Order of two Bloch levels at k = (0, 0, 1/2) in a base-centred monoclinic lattice with space group C2

A particle in the infinite continuum has H = −∇² + V, with

V = 1.5 C₁ − 0.8 C₂ − 0.8 C₃
C₁ = cos x sin y
C₂ = cos z
C₃ = cos(x − z) cos y

The coordinates are the phases bᵢ·r of the conventional cell's reciprocal basis, so ∇² = ∂x² + 0.5∂x∂z + 0.75∂y² + 2∂z², with energies in units of ħ²b₁²/2m. Reciprocal vectors G = (h, j, l) have integer entries with h + j even, and |G|² = h² + 0.5hl + 0.75j² + 2l².

At Bloch vector k = (0, 0, 1/2), sector A is even under (x, y, z) → (−x, y, −z). Sector B is odd under (−x, y, −z). Bound their lowest levels, E_A and E_B, and Δ = E_B − E_A.

Bounds are rounded outwards (lower ones down, upper ones up). Percentages, and bounds on Δ for this V, come from the printed numbers.

Term by term V ≥ −(1.5×1 + 0.8×1 + 0.8×1) = −3.1, and subdividing the cell proves V ≥ v = −2.51.

Sector A has symmetrized waves of kinetic energy 0.5, 2, 2, …, of which twelve are needed.

function | kinetic energy t | mean square
f₁ = cos(z/2) | 0.5 | 1/2
f₂ = cos(x − z/2) cos y | 2 | 1/4
f₃ = cos(x − z/2) sin y | 2 | 1/4
f₄ = cos(x + z/2) sin y | 2.5 | 1/4
f₅ = cos 2y cos(z/2) | 3.5 | 1/4
f₆ = sin 2y cos(z/2) | 3.5 | 1/4
f₇ = cos(2x − z/2) | 4 | 1/2
f₈ = cos(3z/2) | 4.5 | 1/2
f₉ = cos(x − 3z/2) cos y | 5.5 | 1/4
f₁₀ = cos(x − 3z/2) sin y | 5.5 | 1/4
f₁₁ = cos(2x − z/2) cos 2y | 7 | 1/4
f₁₂ = cos(2x − 3z/2) sin 2y | 10 | 1/4

C₁f₁ = (1/2) f₃ + (1/2) f₄
C₂f₁ = (1/2) f₁ + (1/2) f₈
C₃f₁ = (1/2) f₂ + (1/2) f₉
Vf₁ = −0.4 f₁ − 0.4 f₂ + 0.75 f₃ + 0.75 f₄ − 0.4 f₈ − 0.4 f₉
C₁f₃ = (1/4) f₁ − (1/4) f₅ + (1/4) f₇ − (1/4) f₁₁
C₂f₃ = (1/2) f₄ + (1/2) f₁₀
C₃f₃ = (1/4) f₆ + (1/4) f₁₂
Vf₃ = 0.375 f₁ − 0.4 f₄ − 0.375 f₅ − 0.2 f₆ + 0.375 f₇ − 0.4 f₁₀ − 0.375 f₁₁ − 0.2 f₁₂

So f₁ has energy θ = 0.5 − 0.4 = 0.1, and squared couplings (after normalization) w₂ = 0.4²/2 = 0.08, w₃ = 0.75²/2 = 0.28125, w₄ = 0.75²/2 = 0.28125, w₈ = 0.4² = 0.16 and w₉ = 0.4²/2 = 0.08. Orthogonal to f₁ and f₃, H ≥ t + v ≥ 2 − 2.51 = −0.51. So E = −0.84 is a lower bound if the Schur complement of H − E on f₁ and f₃ is nonnegative. Each other function lowers that by at most the product of its couplings over t + v − E, which leaves 1/2 × [[a, b], [b, c]], with
a = 0.94 − 0.08/0.33 − 0.28125/0.83 − 0.16/2.83 − 0.08/3.83 ≥ 0.281
c = 1.42 − 0.08/0.83 − 0.0903125/1.83 − 0.140625/2.33 − 0.08/3.83 − 0.0703125/5.33 − 0.02/8.33 ≥ 1.177
|b| = |0.375 + 0.15/0.83| ≤ 0.556
As a > 0 and ac ≥ b², E_A ≥ −0.84. From above, f₁ + u f₃ has energy (0.1 + 0.75 u + u²)/(1 + 0.5 u²), and u = −0.37 gives E_A ≤ −0.03.

Sector B starts at t = 0.5, 2, 2, …, of which twelve are needed.

function | t | mean square
g₁ = sin(z/2) | 0.5 | 1/2
g₂ = sin(x − z/2) sin y | 2 | 1/4
g₃ = sin(x − z/2) cos y | 2 | 1/4
g₄ = sin(x + z/2) sin y | 2.5 | 1/4
g₅ = sin 2y sin(z/2) | 3.5 | 1/4
g₆ = cos 2y sin(z/2) | 3.5 | 1/4
g₇ = sin(2x − z/2) | 4 | 1/2
g₈ = sin(3z/2) | 4.5 | 1/2
g₉ = sin(x − 3z/2) sin y | 5.5 | 1/4
g₁₀ = sin(x − 3z/2) cos y | 5.5 | 1/4
g₁₁ = sin(2x − z/2) cos 2y | 7 | 1/4
g₁₂ = sin(2x − 3z/2) sin 2y | 10 | 1/4

C₁g₁ = −(1/2) g₂ + (1/2) g₄
C₂g₁ = −(1/2) g₁ + (1/2) g₈
C₃g₁ = (1/2) g₃ − (1/2) g₁₀
Vg₁ = 0.4 g₁ − 0.75 g₂ − 0.4 g₃ + 0.75 g₄ − 0.4 g₈ + 0.4 g₁₀
C₁g₂ = −(1/4) g₁ + (1/4) g₆ + (1/4) g₇ − (1/4) g₁₁
C₂g₂ = (1/2) g₄ + (1/2) g₉
C₃g₂ = (1/4) g₅ + (1/4) g₁₂
Vg₂ = −0.375 g₁ − 0.4 g₄ − 0.2 g₅ + 0.375 g₆ + 0.375 g₇ − 0.4 g₉ − 0.375 g₁₁ − 0.2 g₁₂

Here θ = 0.5 + 0.4 = 0.9, and w₂ = 0.75²/2 = 0.28125, w₃ = 0.4²/2 = 0.08, w₄ = 0.75²/2 = 0.28125, w₈ = 0.4² = 0.16 and w₁₀ = 0.4²/2 = 0.08. Keeping g₁ and g₂, with E = −0.6 below 2 − 2.51:
a = 1.5 − 0.08/0.09 − 0.28125/0.59 − 0.16/2.59 − 0.08/3.59 ≥ 0.05
c = 1.3 − 0.08/0.59 − 0.0903125/1.59 − 0.140625/2.09 − 0.08/3.59 − 0.0703125/5.09 − 0.02/8.09 ≥ 1.001
|b| = |−0.375 + 0.15/0.59| ≤ 0.121
As a > 0 and ac ≥ b², E_B ≥ −0.6. From above, g₁ + u g₂ has energy (0.9 − 0.75 u + u²)/(1 + 0.5 u²), and u = 0.57 gives E_B ≤ 0.69.

So far −0.57 ≤ Δ ≤ 1.53, which leaves the order open. Now let P project on a sector's n functions of least kinetic energy, listed above or not. Ritz's upper bound ignores the rest. Schur's lower bound keeps the couplings to them, but lowers V to −2.51 among them. Aronszajn's lowers W = V + 2.51 ≥ 0 to WP(PWP)⁻¹PW, and also bounds the second level, which Temple's inequality needs.

sector | n | Ritz (upper) | Schur | Aronszajn | Temple | (upper − best lower)/splitting | time
A | 1 | 0.10 | −1.00 | −0.82 | no bound | 118% | 4 ms
A | 3 | −0.07 | −0.73 | −0.59 | −14.10 | 66% | 4 ms
A | 7 | −0.22 | −0.35 | −0.34 | −0.46 | 15% | 4 ms
A | 17 | −0.2887 | −0.2935 | −0.2931 | −0.3057 | 0.56% | 4 ms
A | 39 | −0.29189 | −0.29219 | −0.29219 | −0.29375 | 0.038% | 7 ms
A | 86 | −0.29214090 | −0.29214159 | −0.29214158 | −0.29214955 | 8.7×10⁻⁵% | 16 ms
B | 1 | 0.90 | −0.80 | −0.65 | no bound | 198% | 3 ms
B | 3 | 0.64 | −0.29 | −0.17 | no bound | 104% | 3 ms
B | 7 | 0.56 | 0.40 | 0.42 | 0.11 | 18% | 3 ms
B | 17 | 0.4928 | 0.4890 | 0.4892 | 0.4715 | 0.46% | 4 ms
B | 39 | 0.49038 | 0.49010 | 0.49011 | 0.48775 | 0.035% | 6 ms
B | 86 | 0.49015685 | 0.49015607 | 0.49015608 | 0.49014118 | 9.8×10⁻⁵% | 18 ms

Hence 0.78229698 ≤ Δ ≤ 0.78229843, and A is lower. Among all the levels at this k (uncertified), E_A is band 1 and E_B is band 2.

First-order perturbation theory gives Δ = 0.8. Second order gives 0.1 − 0.36125/1.5 − 0.28125/2 − 0.16/4 − 0.08/5 ≈ −0.3375 for A, which is provably too low, by about 5.8% of |Δ|. For B it gives 0.9 − 0.36125/1.5 − 0.28125/2 − 0.16/4 − 0.08/5 ≈ 0.4625, which is provably too low, by about 3.5% of |Δ|.

With λV in place of V, second order predicts Δ ≈ 0.8 λ.

λ | predicted | certified Δ
−1 | −0.800 | [−0.783, −0.782]
0.25 | 0.200 | [0.199, 0.200]
0.5 | 0.400 | [0.396, 0.397]
1 | 0.800 | [0.782, 0.783]
2 | 1.60 | [1.53, 1.54]
4 | 3.20 | [2.90, 2.91]